H₆⁵⁺ as an even chain of six: a lower bound from the local energy of a combination of Slater functions

An electron moves around these fixed nuclei, with positions (x, y, z) in bohr:
  1: charge 1 at (0, 0, −6)
  2: charge 1 at (0, 0, −3.6)
  3: charge 1 at (0, 0, −1.2)
  4: charge 1 at (0, 0, 1.2)
  5: charge 1 at (0, 0, 3.6)
  6: charge 1 at (0, 0, 6)
E is the ground-state energy. In atomic units, without the constant repulsion between the nuclei, H = −∇²/2 + V, where V is the sum over the nuclei of −(charge)/(distance from the nucleus). Write Δ for ∇².
A variational calculation with many Gaussians gives E ≈ −1.9807 (computed). The task is to prove a lower bound without a basis set.

Terms that are alike share a coefficient, and are written as sums:
  Σ is over all the nuclei
  Σ_A is over nuclei 1 and 6
  Σ_B is over nuclei 2 and 5
  Σ_C is over nuclei 3 and 4
  Σ_K is over the pairs (1, 2) and (6, 5), 2.4 apart
  Σ_L is over the pairs (2, 3) and (5, 4), 2.4 apart
  Σ_M is over the pair (3, 4), 2.4 apart
Inside a sum, a is the electron's distance from the first nucleus and b from the second. So |∇a| = 1 and Δa = 2/a, and c = ∇a·∇b is the cosine of the angle between the directions to the two nuclei. Also r² = x² + y² + z².

For a positive function P, which may have cusps but no kink across a surface, the local energy of φ = P is
  W = Hφ/φ = V − ΔP/(2P).
For any state ψ, integration by parts gives ⟨ψ|H − W|ψ⟩ = ∫|∇ψ − ψ∇φ/φ|²/2 ≥ 0, so E ≥ inf W (Barta's inequality). If P is a linear combination of fixed functions, W ≥ a given bound is one linear constraint on the coefficients for each point, so the best bound comes from linear programs, and needs no integrals. Only a few constraints are active. Adding a multiple of f to P changes W at the rate ((V − W)f − Δf/2)/P. The sum of these rates, weighted by the active constraints' Lagrange multipliers, is the rate at which the best bound starts to change, so it gives the coefficient's sign. The exception is an f that outgrows P far away, as a negative coefficient would then make P negative. Limits are for ε → 0⁺. Where W diverges, the constraint is that its leading coefficient is not negative, and the rates are those of that coefficient. The rates use the printed coefficients. Multipliers and optimized values are only computed. The multipliers add up to 1, apart from those where W diverges, and negligible ones are left out. “Proved” means that P > 0 and W ≥ the bound were verified for all configurations by interval arithmetic on boxes, with 1/r as a coordinate far away, and with each pole bounded through its coefficient. Proved bounds are rounded down, and the gaps and their percentages come from the bounds and E as printed.

Far away, W tends to −k²/2 if P falls off as exp(−kr), so the bound can only approach E if k ≤ √(−2E) ≈ 1.99. Start with equal orbitals on all the nuclei, P = Σ(exp(−1.7a)). At a nucleus, W has a pole with coefficient 1.7/P minus the charge. For one nucleus of each kind:
  nucleus 1: P ≈ 1.017, coefficient 0.672
  nucleus 2: P ≈ 1.034, coefficient 0.644
  nucleus 3: P ≈ 1.034, coefficient 0.644
No pole is negative, and E ≥ −2.6 is proved, which leaves a gap of 0.62 to the computed E. W is lowest at (0, 0, 0), 1.2 from nuclei 3 and 4, which is constraint (1).

Each new term comes from a scan of simple ones, with exponents and constants sized from the variational calculation. Every candidate in turn is added, with all the coefficients roughly optimized, and is set aside if that fails or makes them very large. One of the rest is picked by how close its bound comes to the computed E, with a penalty for a long formula. The other candidates shown are sampled afterwards, favouring those that gain, but leaving out any that beat it or nearly tie. Pairs of the candidates shown are tried too, though some may be skipped. A pair is kept only if it looks clearly better than those tried that include the term picked and have no tiny coefficient. These tries are reported only when they are adopted.

Round 1. About 90 candidates are tried for a term βf, including these:
  f = Σ_C(a exp(−1.7a)), Δf = Σ_C((2/a − 6.8 + 2.89a) exp(−1.7a)). It outgrows P far away, so β ≥ 0.
  f = Σ_K((a + b) exp(−0.85a − 0.85b)), Δf = Σ_K((2/a − 1.7(a + b)/a + 2/b − 1.7(a + b)/b − 3.4(1 + c) + 1.445(1 + c)(a + b)) exp(−0.85a − 0.85b)). It outgrows P far away, so β ≥ 0.
  f = Σ_C(exp(−1.7a)/(3 + a)), Δf = Σ_C((−3.4/(a(3 + a)) + 2.89/(3 + a) − 2/(a(3 + a)²) + 3.4/(3 + a)² + 2/(3 + a)³) exp(−1.7a)).
  f = Σ_M(exp(−1.5a − 1.5b)), Δf = Σ_M((−3/a − 3/b + 4.5 + 4.5c) exp(−1.5a − 1.5b)).
  f = Σ_A(exp(−1.7a)), Δf = Σ_A((2.89 − 3.4/a) exp(−1.7a)).
  f = Σ_K(exp(−0.34a − 1.36b)), Δf = Σ_K((−0.68/a − 2.72/b + 0.1156(17 + 8c)) exp(−0.34a − 1.36b)).
With all the coefficients optimized again:
  f | rate at (1) | best β | bound
  Σ_C(a exp(−1.7a)) | 0.87 | 0.64 | −2.39
  Σ_K((a + b) exp(−0.85a − 0.85b)) | −0.015 | no gain (meaning under about 1% of what is left to gain)
  Σ_C(exp(−1.7a)/(3 + a)) | −0.058 | −1.9 | −2.48
  Σ_M(exp(−1.5a − 1.5b)) | 0.26 | 0.18 | −2.55
  Σ_A(exp(−1.7a)) | −0.00031 | no gain
  Σ_K(exp(−0.34a − 1.36b)) | −0.0071 | no gain
Keep Σ_C(a exp(−1.7a)), so that P = Σ(exp(−1.7a)) + β Σ_C(a exp(−1.7a)).
With β = 0.6, E ≥ −2.4 is proved, which leaves a gap of 0.42.
At the optimum, the active constraints are:
  (1) (0, 0, 2.56), 1.0 from nucleus 5: multiplier 1
  (2) (ε, 0, 1.2), on nucleus 4: the coefficient of 1/ε in W, multiplier 0.13

Round 2. About 90 candidates are tried for a term γf, including these:
  f = Σ_B(a² exp(−1.7a)), Δf = Σ_B((6 − 10.2a + 2.89a²) exp(−1.7a)). It outgrows P far away, so γ ≥ 0.
  f = Σ_M(exp(−1.7a − 0.85b) + exp(−0.85a − 1.7b)), Δf = Σ_M((−3.4/a − 1.7/b + 0.7225(5 + 4c)) exp(−1.7a − 0.85b) + (−1.7/a − 3.4/b + 0.7225(5 + 4c)) exp(−0.85a − 1.7b)).
  f = Σ_K(exp(−0.85a − 0.85b)), Δf = Σ_K((−1.7/a − 1.7/b + 1.445(1 + c)) exp(−0.85a − 0.85b)).
  f = Σ_A(exp(−1.7a)/(1 + a)), Δf = Σ_A((−3.4/(a(1 + a)) + 2.89/(1 + a) − 2/(a(1 + a)²) + 3.4/(1 + a)² + 2/(1 + a)³) exp(−1.7a)).
  f = Σ_A(exp(−1.7a)/(3 + a)), Δf = Σ_A((−3.4/(a(3 + a)) + 2.89/(3 + a) − 2/(a(3 + a)²) + 3.4/(3 + a)² + 2/(3 + a)³) exp(−1.7a)).
  f = Σ_C(a² exp(−6a)), Δf = Σ_C((6 − 36a + 36a²) exp(−6a)).
  f = Σ_B(a² exp(−3a)), Δf = Σ_B((6 − 18a + 9a²) exp(−3a)).
With all the coefficients optimized again:
  f | rates at (1), (2) | weighted sum | best γ | bound
  Σ_B(a² exp(−1.7a)) | 0.28, −0.10 | 0.27 | 0.40 | −2.32
  Σ_M(exp(−1.7a − 0.85b) + exp(−0.85a − 1.7b)) | −0.025, 0.078 | −0.015 | −0.30 | −2.39
  Σ_K(exp(−0.85a − 0.85b)) | −0.032, −0.0022 | −0.032 | no gain
  Σ_A(exp(−1.7a)/(1 + a)) | −0.0026, −0.000049 | −0.0026 | no gain
  Σ_A(exp(−1.7a)/(3 + a)) | −0.0017, −0.000036 | −0.0017 | no gain
  Σ_C(a² exp(−6a)) | −0.0096, −0.0000032 | −0.0096 | −4.2 | −2.37
  Σ_B(a² exp(−3a)) | 0.17, −0.0042 | 0.17 | 1.0 | −2.29
Keep Σ_B(a² exp(−3a)), so that P = Σ(exp(−1.7a)) + β Σ_C(a exp(−1.7a)) + γ Σ_B(a² exp(−3a)).
With γ = 1 and β = 0.63, E ≥ −2.29 is proved, which leaves a gap of 0.31.
At the optimum, the active constraints are:
  (1) (0, 0, 0), 1.2 from nuclei 3 and 4: multiplier 0.94
  (2) (0, 0, 2.4), 1.2 from nuclei 4 and 5: multiplier 0.06
  (3) (ε, 0, 1.2), on nucleus 4: the coefficient of 1/ε in W, multiplier 0.29

Round 3. So far k = 1.7. Try other values in P = Σ(exp(−ka)) + β Σ_C(a exp(−ka)) + γ Σ_B(a² exp(−3a)), optimizing the coefficients for each:
  k = 1.4: −2.2674
  k = 1.5: −2.2665
  k = 1.7: −2.2865
  k = 1.8: −2.3571
  k = 1.9: −2.4787
Keep k = 1.5, so that P = Σ(exp(−1.5a)) + β Σ_C(a exp(−1.5a)) + γ Σ_B(a² exp(−3a)).
With γ = 0.6 and β = 0.4, E ≥ −2.28 is proved, which leaves a gap of 0.30.
At the optimum, the active constraints are:
  (1) (0, 0, 0), 1.2 from nuclei 3 and 4: multiplier 0.93
  (2) (0, 0, 2.4), 1.2 from nuclei 4 and 5: multiplier 0.07
  (3) (ε, 0, 1.2), on nucleus 4: the coefficient of 1/ε in W, multiplier 0.3

Round 4. About 90 candidates are tried for a term δf, including these:
  f = Σ_C(exp(−1.5a)/(1 + a)), Δf = Σ_C((−3/(a(1 + a)) + 2.25/(1 + a) − 2/(a(1 + a)²) + 3/(1 + a)² + 2/(1 + a)³) exp(−1.5a)).
  f = Σ_B(a exp(−1.5a)), Δf = Σ_B((2/a − 6 + 2.25a) exp(−1.5a)).
  f = Σ_L(a exp(−1.5b)), Δf = Σ_L((2/a − 3a/b + 2.25a − 3c) exp(−1.5b)).
  f = Σ_B(a³ exp(−1.5a)), Δf = Σ_B((12a − 12a² + 2.25a³) exp(−1.5a)). It outgrows P far away, so δ ≥ 0.
  f = Σ_L((b² − a²) exp(−6b)), Δf = Σ_L((12a²/b − 36b − 36a² + 24ac + 36b²) exp(−6b)).
With all the coefficients optimized again:
  f | rates at (1), (2), (3) | weighted sum | best δ | bound
  Σ_C(exp(−1.5a)/(1 + a)) | −0.20, −0.11, 1.4 | 0.23 | 0.68 | −2.211
  Σ_B(a exp(−1.5a)) | −0.043, 0.19, −0.065 | −0.046 | no gain
  Σ_L(a exp(−1.5b)) | 0.43, −0.95, 0.95 | 0.62 | 0.023 | −2.255
  Σ_B(a³ exp(−1.5a)) | −0.17, −0.37, −0.43 | −0.31 | no gain
  Σ_L((b² − a²) exp(−6b)) | 0.37, 0.048, −26 | −7.5 | −0.011 | −2.233
Keep Σ_C(exp(−1.5a)/(1 + a)), so that P = Σ(exp(−1.5a)) + β Σ_C(a exp(−1.5a)) + γ Σ_B(a² exp(−3a)) + δ Σ_C(exp(−1.5a)/(1 + a)).
With δ = 0.7, γ = 1.1 and β = 1.2, E ≥ −2.22 is proved, which leaves a gap of 0.24.
The search went further, but those steps are left out, as each gained little or was not proved.

In all, P = Σ(exp(−1.5a)) + 1.2 Σ_C(a exp(−1.5a)) + 1.1 Σ_B(a² exp(−3a)) + 0.7 Σ_C(exp(−1.5a)/(1 + a))
gives E ≥ −2.22. The gap is 12% of the binding energy, −E.